Boundary terms in a cluster bound for the Hubbard model on the diamond chain with flux π at n = 1

Spin-½ electrons move on an infinite one-dimensional lattice with sites A, B and C in each cell. Each cell's bonds, with the far end's cell offset in brackets, are A–B, A–C, B–A(1), with t = 1; C–A(1), with t = −1. Coordination numbers are 4 for A, and 2 for B and C.

  H = −Σ_bonds t T_ij + Σ_sites (U/2) q_i²,

with T_ij = Σ_σ (c†_iσ c_jσ + h.c.) and q_i = n_i − 1. Here U = 2. There is n = 1 electron per site, and e is the ground-state energy per site.

Take the cluster A0 B0 C0 A1 B1, with sites numbered 1 to 5 in that order. Sites are named by position, so B1 is site B of cell 1. Which equalities between the means of equivalent operators raise its lower bound on e most, starting from equal weights?

Bounds are rounded outwards (lower ones down, upper ones up). Gaps and percentages come from the printed numbers.

Averaging a ground state over the lattice's symmetries keeps its energy and gives equivalent terms equal means. The equivalent sites are B ~ C. Symmetries may change signs of c, so within a type a hopping on a bond of opposite t counts with a minus sign. So if a cluster operator h has the same total coefficient, for each type of term, as one cell of H, then 3e = ⟨h⟩, which is at least the lowest level λ of h over all sectors of particle number and Sᶻ. Particle–hole symmetry makes a chemical potential unnecessary. A cluster's means refer to the lowest state of h, or to a mixture if there are several. The cluster has the bonds 12 13 24 34 45. Equal weights give
  h = −0.8(T_12 + T_13 + T_24 + T_45) + 0.8 T_34 + 0.5(q_1² + q_4²) + (2/3)(q_2² + q_3² + q_5²),
and e ≥ −1.2823. The largest sector has 100 states. Some of the means that should agree are (uncertified)
  q_1² 0.405, q_4² 0.426;
  q_2² 0.386, q_3² 0.386, q_5² 0.172;
  T_12 1.374, T_13 1.374, T_24 1.198, −T_34 1.198, T_45 0.970.

Upper bounds come from trial states. Uncorrelated sites, filled at random so as to minimize just the on-site terms, have energy 0. A Hartree–Fock state (local spins up to 0.30, a net spin of 0.17 per site) gives e ≤ −0.9330. A matrix-product state of bond dimension 16 gives e ≤ −0.9642, with Sᶻ = 1/2 per cell. A gap is the distance from a lower bound to −0.9642, relative to the energy 0.9642 gained over the uncorrelated sites.

If operators F and G are equivalent in the lattice, a multiple of F − G may be added to h, and the best one forces ⟨F⟩ = ⟨G⟩. The sign changes can also make a mean vanish. Such operators are left out here, although forcing them to zero may gain more than any of these relations. We write S_i for the spin at i, X_ij = Σ_σ (c†_iσ c_jσ + h.c.)(n_i,−σ − ½), Y_ij = Σ_σ (c†_iσ c_jσ + h.c.)(n_i,−σ − n_j,−σ)² and S_ij = ½ c†_i σ c_j + h.c. (σ being the Pauli matrices). For the five types of operator whose means disagree most, among simple ones on up to three orbitals, imposing just the most violated relation gives
  T_12 − T_45, with mean 0.404: e ≥ −1.2689;
  Y_13 − Y_45, with mean 0.369: e ≥ −1.2722;
  q_3² T_45 + q_5² T_34, with mean 0.226: e ≥ −1.2557;
  q_2² T_45 − q_5² T_24, with mean 0.226: e ≥ −1.2557;
  q_3² − q_5², with mean 0.214: e ≥ −1.2561.
Each step below makes such trials and keeps the best, reoptimizing all coefficients. An arrow is a translation, and ~ another symmetry.
step | F | G | their sites | ⟨F⟩, ⟨G⟩ before | both after | lower bound | its rise as a share of the starting gap
1 | q_3² T_45 | −q_5² T_34 | C0 A1 B1 ~ B1 C0 A1 | 0.343, 0.117 | 0.269 | −1.2557 | 8.4%
2 | T_12 | T_45 | A0 B0 → A1 B1 | 1.405, 0.926 | 1.204 | −1.2364 | 6.1%
3 | S_3·S_4 | S_1·S_3 | C0 A1 ~ A0 C0 | −0.146, −0.319 | −0.213 | −1.2070 | 9.2%
4 | S_2·S_4 | S_1·S_2 | B0 A1 ~ A0 B0 | −0.104, −0.320 | −0.149 | −1.1850 | 6.9%
5 | Y_13 | Y_24 | A0 C0 ~ B0 A1 | 1.130, 0.636 | 0.853 | −1.1557 | 9.2%
6 | q_4² T_12 | −q_1² T_34 | A1 A0 B0 ~ A0 C0 A1 | 0.472, 0.369 | 0.438 | −1.1512 | 1.4%
7 | Y_24 | −Y_34 | B0 A1 ~ C0 A1 | 0.853, 0.711 | 0.794 | −1.1483 | 0.9%
8 | S_2·S_14 | −S_3·S_14 | B0 A0 A1 ~ C0 A0 A1 | −0.262, −0.343 | −0.309 | −1.1456 | 0.8%
9 | X_53 | X_35 | B1 C0 ~ C0 B1 | −0.090, −0.128 | −0.095 | −1.1448 | 0.3%
10 | q_2² T_45 | q_5² T_24 | B0 A1 B1 ~ B1 B0 A1 | 0.292, 0.247 | 0.278 | −1.1443 | 0.2%
11 | S_4·S_5 | S_3·S_4 | A1 B1 ~ C0 A1 | −0.161, −0.182 | −0.175 | −1.1434 | 0.3%
12 | Y_45 | −Y_34 | A1 B1 ~ C0 A1 | 0.837, 0.770 | 0.796 | −1.1420 | 0.4%
13 | q_3² T_24 | −q_2² T_34 | C0 B0 A1 ~ B0 C0 A1 | 0.390, 0.337 | 0.356 | −1.1406 | 0.4%
14 | Y_12 | −Y_34 | A0 B0 ~ C0 A1 | 0.818, 0.794 | 0.795 | −1.1404 | 0.1%
15 | q_3² | q_5² | C0 ~ B1 | 0.322, 0.300 | 0.318 | −1.1389 | 0.5%

Steps 1, 3, 4, 5, 6, 7, 8, 9, 10, 11, 12, 13 and 14 bring in operators that h did not contain. Rounded to three decimals, the final certificate adds to h
  0.241(q_3² T_45 + q_5² T_34) + 0.478(T_12 − T_45) + 0.746(S_3·S_4 − S_1·S_3) + 0.36(S_2·S_4 − S_1·S_2) + 0.313(Y_13 − Y_24) + 0.214(q_4² T_12 + q_1² T_34) + 0.02(Y_24 + Y_34) + 0.255(S_2·S_14 + S_3·S_14) + 0.187(X_53 − X_35) + 0.021(q_2² T_45 − q_5² T_24) + 0.615(S_4·S_5 − S_3·S_4) + 0.217(Y_45 + Y_34) + 0.089(q_3² T_24 + q_2² T_34) + 0.09(Y_12 + Y_34) + 0.399(q_3² − q_5²).
With 0, 1, 2, … electrons the lowest levels are about 3.00, 0.38, −2.26, −3.27, −3.417, −3.417, −3.417, −3.27, −2.26, 0.38, 3.00. The proved minimum gives e ≥ −3.4172/3 ≥ −1.1391. A separate certificate, not shown, has less rounded coefficients, and its own minimum over all particle numbers gives −1.1389.

Optimizing the weights of H's terms imposes 7 relations and gives −1.1560. Whole families, with P_ij = c†_i↑ c†_i↓ c_j↓ c_j↑ + h.c. and R_kij = c†_k↑ c†_k↓ (c_i↓ c_j↑ + c_j↓ c_i↑) + h.c., add to that:
family | more relations | lower bound | share of that gap closed
+ S_i·S_j | 4 | −1.1403 | 8.2%
+ q_k² S_i·S_j | 10 | −1.1463 | 5.1%
+ Y_ij | 4 | −1.1527 | 1.7%
+ q_k² T_ij | 8 | −1.1532 | 1.5%
+ P_ij | 4 | −1.1536 | 1.3%
+ q_i q_j | 4 | −1.1542 | 0.9%
+ R_kij | 2 | −1.1552 | 0.4%
+ S_k·S_ij | 2 | −1.1555 | 0.3%
+ q_i² q_j² | 4 | −1.1555 | 0.3%
+ X_ij | 2 | −1.1555 | 0.3%
+ q_k T_ij | 2 | −1.1555 | 0.3%
+ the families on up to two orbitals together | 22 | −1.1371 | 10%
+ the families on up to three orbitals together | 46 | −1.1339 | 12%
The first eight families' largest mismatches at the optimized weights are S_4·S_5 −0.153 against S_1·S_2 −0.241; q_2² S_3·S_4 −0.040 against q_2² S_1·S_3 −0.071; Y_12 0.838 against Y_24 0.782; q_2² T_13 0.351 against −q_2² T_34 0.311; P_45 0.141 against P_12 0.118; q_1 q_2 −0.118 against q_4 q_5 −0.141; R_123 0.302 against −R_423 0.276; −S_4·S_23 −0.254 against S_1·S_23 −0.282.
The last row took 0.9 s from a warm start, and the 15 chosen relations reach 97% of its gain over their starting point.

The gap 0.1697 of the best bound splits among the terms of H by the difference of their uncertified means (each T as on the first bond of its type):
term | coefficient per site | mean in the bound | in the best trial state | part of the gap
q_i² on A | 1/3 | 0.4094 | 0.4088 | −0.0002
q_i² on B and C | 2/3 | 0.3145 | 0.2757 | −0.026
T_ij | −4/3 | 1.1100 | 0.9633 | 0.196

Result: −1.1339 ≤ e ≤ −0.9642, a gap of 18%. The lower bound comes from adding the families on up to three orbitals together, by a separate certificate that is not shown. The best mean-field energy found, −0.9330, is too high by 0.0312 to 0.2009.